The best order of 8 unequal line charges in a linear harmonic trap

8 classical particles move on the x axis: 2 of kind A (charge q = 2, trap energy x²), 3 of kind B (charge q = 3, trap energy 1.5x²), 2 of kind C (charge q = 4, trap energy 2x²) and 1 of kind D (charge q = 9, trap energy 4.5x²). A pair at distance r adds −qq′ ln r. Find the order in the ground state, and enclose its energy E₀.

Bounds, including the cost of other orders, are rounded outwards (lower ones down, upper ones up), and the closest rival's energy down and its slack up. Percentages come from the printed bounds.

Clusters first. Write each trap energy as kx²/2. The k total 30, so Lagrange's identity bounds the trap energy below by Σ_pairs kk′r²/60, and each pair can be minimized alone.
pair | number | energy | best r | minimum
AA | 1 | (1/15)r² − 4 ln r | 5.477 | −4.8024
AB | 6 | (1/10)r² − 6 ln r | 5.477 | −7.2036
AC | 4 | (2/15)r² − 8 ln r | 5.477 | −9.6048
AD | 2 | (3/10)r² − 18 ln r | 5.477 | −21.6108
BB | 3 | (3/20)r² − 9 ln r | 5.477 | −10.8054
BC | 6 | (1/5)r² − 12 ln r | 5.477 | −14.4072
BD | 3 | (9/20)r² − 27 ln r | 5.477 | −32.4162
CC | 1 | (4/15)r² − 16 ln r | 5.477 | −19.2096
CD | 2 | (3/5)r² − 36 ln r | 5.477 | −43.2216
So E₀ ≥ −451.43. The sum of a triple's three such pair energies has the minimum (certified as below) ABA −17.505 (×3), ACA −22.085 (×2), ADA −45.549 (×1), ABB −22.914 (×6), ACB −28.578 (×12), ADB −57.717 (×6), ACC −35.175 (×2), ADC −69.985 (×4), BBB −29.297 (×1), BCB −35.994 (×6), BDB −70.641 (×3), BCC −43.547 (×3), BDC −83.702 (×6), CDC −97.589 (×1). Each pair lies in 6 triples, and dividing the total by 6 gives E₀ ≥ −417.82. The 70 clusters of 4, divided by 15, give −393.10. The 56 clusters of 5, divided by 20, give −375.67.

In a fixed order each pair energy is convex in x′ − x, so it lies above its tangent at trial positions, a constant force qq′/r. The particles then decouple. With G the net force on one from the others, minimizing kx²/2 − Gx gives E ≥ E_trial − Σ (kx − G)²/(2k) for that whole order. Take ABBCDCBA at −6.22, −4.77, −3.34, −1.82, 0.58, 3.06, 4.72, 6.18. For each later particle, a row gives the distance, the pair energy and the force on that particle.
A₁ | 1.45, −2.2294, 4.138 | 2.88, −6.3467, 2.083 | 4.4, −11.8528, 1.818 | 6.8, −34.5046, 2.647 | 9.28, −17.8229, 0.862 | 10.94, −14.3546, 0.548 | 12.4, −10.0708, 0.323
B₂ | 1.43, −3.2191, 6.294 | 2.95, −12.9817, 4.068 | 5.35, −45.2816, 5.047 | 7.83, −24.6956, 1.533 | 9.49, −20.2521, 0.948 | 10.95, −14.36, 0.548
B₃ | 1.52, −5.0245, 7.895 | 3.92, −36.8845, 6.888 | 6.4, −22.2756, 1.875 | 8.06, −18.7822, 1.117 | 9.52, −13.5204, 0.63
C₄ | 2.4, −31.5169, 15 | 4.88, −25.3623, 3.279 | 6.54, −22.5352, 1.835 | 8, −16.6355, 1
D₅ | 2.48, −32.6973, 14.516 | 4.14, −38.3588, 6.522 | 5.6, −31.0098, 3.214
C₆ | 1.66, −6.0818, 7.229 | 3.12, −9.1027, 2.564
B₇ | 1.46, −2.2706, 4.11
particle | G | kx | slack
A₁ | −12.419 | −12.44 | 0.00011
B₂ | −14.3 | −14.31 | 1.7×10⁻⁵
B₃ | −10.028 | −10.02 | 1.1×10⁻⁵
C₄ | −7.333 | −7.28 | 0.00035
D₅ | 5.33 | 5.22 | 0.00067
C₆ | 12.272 | 12.24 | 0.00013
B₇ | 14.089 | 14.16 | 0.00084
A₈ | 12.389 | 12.36 | 0.00021
The rows' pair energies sum to −97.1818 − 120.7901 − 96.4872 − 96.0499 − 102.0659 − 15.1845 − 2.2706, and the trap adds 188.0270. The minimum for ABBCDCBA is therefore in [−342.0054, −342.0030].

trial for ABBCDCBA | lower | upper | gap/(Σ_pairs qq′)
equal spacing 1.8 from −6.5, matched to the equilibrium | −370 | −333 | 9.8%
equilibrium rounded to 0.1 | −342.19 | −341.96 | 0.061%
equilibrium rounded to 0.01 | −342.0054 | −342.0030 | 0.00064%
equilibrium rounded to 0.001 | −342.003630 | −342.003596 | 9.0×10⁻⁶%
Here Σ_pairs qq′ = 376. Measured from the final upper bound, the cluster bounds leave 29%, 20%, 14% and 9.0%.

The closest rival, ABCBDCBA, taken at −6.21, −4.75, −3.14, −1.62, 0.59, 3.06, 4.72, 6.18, has the unbalanced forces 0.016, −0.061, 0.107, −0.033, −0.071, 0.086, −0.058, 0.033, so it can't go below its energy less its slack, −341.9797 − 0.0044 = −341.9841. Certifying all 840 orders (up to reflection) at their equilibria, in interval arithmetic, took 2.0 s. The table has the lowest 14 and the highest two.
rank | order | spacings | E, at least
1 | ABBCDCBA | 1.45, 1.43, 1.52, 2.41, 2.48, 1.65, 1.47 | −342.003603
2 | ABCBDCBA | 1.46, 1.62, 1.51, 2.21, 2.48, 1.65, 1.47 | −341.9805
3 | ABBDCCBA | 1.46, 1.47, 2.30, 2.40, 1.69, 1.62, 1.46 | −341.9710
4 | ABBCDBCA | 1.45, 1.43, 1.52, 2.40, 2.27, 1.63, 1.68 | −341.882
5 | ABBBDCCA | 1.45, 1.42, 1.34, 2.21, 2.45, 1.82, 1.68 | −341.871
6 | AABCDCBB | 1.22, 1.25, 1.54, 2.42, 2.45, 1.60, 1.61 | −341.870
7 | ABCBDBCA | 1.46, 1.62, 1.51, 2.21, 2.27, 1.63, 1.68 | −341.859
8 | AACBDCBB | 1.23, 1.44, 1.54, 2.22, 2.45, 1.60, 1.61 | −341.835
9 | AACCDBBB | 1.23, 1.45, 1.72, 2.41, 2.26, 1.42, 1.60 | −341.826
10 | ABCDBBCA | 1.47, 1.65, 2.47, 2.20, 1.33, 1.58, 1.66 | −341.797
11 | ABBDCBCA | 1.46, 1.47, 2.30, 2.40, 1.50, 1.59, 1.66 | −341.797
12 | AABCDBCB | 1.22, 1.25, 1.54, 2.42, 2.25, 1.59, 1.81 | −341.780
13 | ABBDBCCA | 1.46, 1.47, 2.29, 2.20, 1.50, 1.78, 1.67 | −341.779
14 | ABACDCBB | 1.44, 1.22, 1.33, 2.41, 2.45, 1.60, 1.61 | −341.769
839 | CCBBAABD | 1.91, 1.48, 1.23, 1.02, 0.86, 1.07, 2.31 | −335.72
840 | CCBAABBD | 1.91, 1.47, 1.04, 0.85, 1.02, 1.26, 2.32 | −335.70
The first equilibrium's energy is at most −342.003602. So −342.003603 ≤ E₀ ≤ −342.003602, and the ground state is ABBCDCBA. Any inequivalent order costs at least 0.023 more, about 0.0061% of Σ_pairs qq′.